Bounds from concavity in the depleted Kondo model on a chain with triangles, four-rings and four sites per cell at n = 1

Spin-½ electrons move on an infinite one-dimensional lattice with sites A, B, C and D in each cell. Each site i of kind C or D also has a localized spin ½, labelled i′. Each cell's bonds, with the far end's cell offset in brackets, are of five types:
  α: A–B
  β: A–C, B–C
  γ: A–D, B–D
  δ: C–C(1)
  ζ: D–C(1)
Coordination numbers are 3 for A, B and D, and 5 for C.

  H = −Σ_bonds t T_ij + Σ_sites J_K S_i·S_i′,

with T_ij = Σ_σ (c†_iσ c_jσ + h.c.), n_i = n_i↑ + n_i↓ and S_i the spin at i. Here t = 1; J_K = 0 on A and B; J_K = −8 on C and D. There is n = 1 electron per site, and e is the ground-state energy per site. Let x = −8 be the value of J_K where it is not zero. What do energy bounds at other values of x prove about w = ⟨∂H/∂x⟩ per site, in any ground state at x = −8?

Bounds on e and w are rounded outwards (lower ones down, upper ones up). Gaps come from the printed numbers.

Here w = 0.25⟨S_i·S_i′ on C⟩ + 0.25⟨S_i·S_i′ on D⟩, averaged over equivalent terms. The ground state at x = −8 is a trial state at any other x, so e(x) ≤ e(−8) + (x + 8)w. A lower bound at a larger x therefore limits w from below, and one at a smaller x from above.

Lower bounds come from Anderson's argument. In a symmetry-averaged state equivalent terms have equal means, so one cell of H − μ Σ n_i has the same mean as any cluster operator h with the same total coefficient for each type of term. That mean is at least the lowest level of h over all particle numbers, or the sum of these if several clusters share h. The equivalent sites are A ~ B. The coefficients are optimized on the sites A0 C0 D0 C1 (I) and A0 B0 C0 D0 (II), and then on A0 B0 C0 D0 C1, in 0.7 s a point. Sites are named by position, so B1 is site B of cell 1. Upper bounds are from matrix-product states of bond dimension up to 56. The gap between the two is given relative to the energy that the upper bound gains over uncorrelated sites, filled at random so as to minimize just the on-site terms.

At x = −8, with sites numbered from 1 as listed, the coefficients on four sites, at μ = 1.01, round to
  h on I = −0.43 T_12 − 0.44 T_13 − T_24 − T_34 − 2.08 S_2·S_2′ − 3.96 S_4·S_4′ − 4.31 S_3·S_3′ − 0.02 n_1 − 0.41 n_2 − 0.58 n_4 − 0.83 n_3.
  h on II = −T_12 − 1.57(T_13 + T_23)/2 − 1.56(T_14 + T_24)/2 − 1.96 S_3·S_3′ − 3.69 S_4·S_4′ − 2(n_1 + n_2)/2 − 0.02 n_3 − 0.18 n_4.
With 0, 1, 2, … electrons the lowest levels are about 0.00, −3.05, −5.20, −6.29, −6.480, −6.483, −6.487, −5.49, −3.68 on I; 0.00, −3.09, −5.94, −6.698, −6.698, −6.698, −6.696, −5.76, −4.40 on II. The proved minima give e ≥ [−6.4873 − 6.6977 + 1.01 × 4]/4 ≥ −2.287. A separate certificate, not shown, has less rounded coefficients, and its own minima over all particle numbers give −2.285.

At x = −16, the coefficients on four sites, at μ = 1.02, round to
  h on I = −0.25 T_12 − 0.32 T_13 − T_24 − T_34 − 2.6 S_2·S_2′ − 8.34 S_4·S_4′ − 7.63 S_3·S_3′ − 0.04 n_1 − 0.54 n_2 − 0.72 n_4 − 1.2 n_3.
  h on II = −T_12 − 1.75(T_13 + T_23)/2 − 1.68(T_14 + T_24)/2 − 5.06 S_3·S_3′ − 8.37 S_4·S_4′ − 2(n_1 + n_2)/2 + 0.24 n_3 + 0.18 n_4.
The levels are about 0.00, −4.15, −7.01, −8.40, −8.545, −8.548, −8.42, −7.42, −5.00 on I; 0.00, −3.50, −6.55, −7.760, −7.760, −7.760, −7.757, −5.85, −3.16 on II. The proved minima give e ≥ [−8.5481 − 7.7600 + 1.02 × 4]/4 ≥ −3.058. A separate certificate with less rounded coefficients gives −3.056.

The table's other lower bounds, including all those on 5 sites, come from separate certificates that are not shown. Unless stated otherwise, what follows uses the better lower bound in each row.
x | lower bound, 4 sites | lower bound, 5 sites | upper bound | uncorrelated sites | gap
−32 | −4.831 | −4.755 | – | – | –
−24 | −3.919 | −3.822 | – | – | –
−16 | −3.056 | −2.928 | −2.805 | −2.000 | 15%
−12 | −2.654 | −2.506 | – | – | –
−8 | −2.285 | −2.111 | −1.978 | −1.000 | 14%
−6 | −2.120 | −1.935 | – | – | –
−4 | −1.978 | −1.782 | −1.669 | −0.500 | 9.7%
−2 | −1.860 | −1.656 | – | – | –
0 | −1.779 | −1.571 | – | – | –

The chords from x = −8 are:
  to −32: w ≤ (−1.978 + 4.755)/24 ≤ 0.116
  to −24: w ≤ (−1.978 + 3.822)/16 ≤ 0.116
  to −16: w ≤ (−1.978 + 2.928)/8 ≤ 0.119
  to −12: w ≤ (−1.978 + 2.506)/4 ≤ 0.132
  to −6: w ≥ (−1.935 + 1.978)/2 ≥ 0.021
  to −4: w ≥ (−1.782 + 1.978)/4 ≥ 0.049
  to −2: w ≥ (−1.656 + 1.978)/6 ≥ 0.053
  to 0: w ≥ (−1.571 + 1.978)/8 ≥ 0.050
So 0.053 ≤ w ≤ 0.116, from x = −2 and −24. The trial state has 0.090 (uncertified). With four sites the range is 0.024 to 0.119. The short chord to −6 is not the best, and over so small a step the gap 0.133 amounts to 0.067 in w.

At x = −16 the best chords go to −6 and −32: w ≥ (−1.935 + 2.805)/10 ≥ 0.087 and w ≤ (−2.805 + 4.755)/16 ≤ 0.122, against 0.111 in the trial state.
At x = −4 the best chords go to 0 and −12: w ≥ (−1.571 + 1.669)/4 ≥ 0.024 and w ≤ (−1.669 + 2.506)/8 ≤ 0.105, against 0.064 in the trial state.
These two ranges overlap, so they do not prove that w changes at all. Concavity also fills in the table: e(−7) is at least the average of −2.111 and −1.935, so at least −2.023, and at most −1.978 + 1 × (0.116) ≤ −1.862.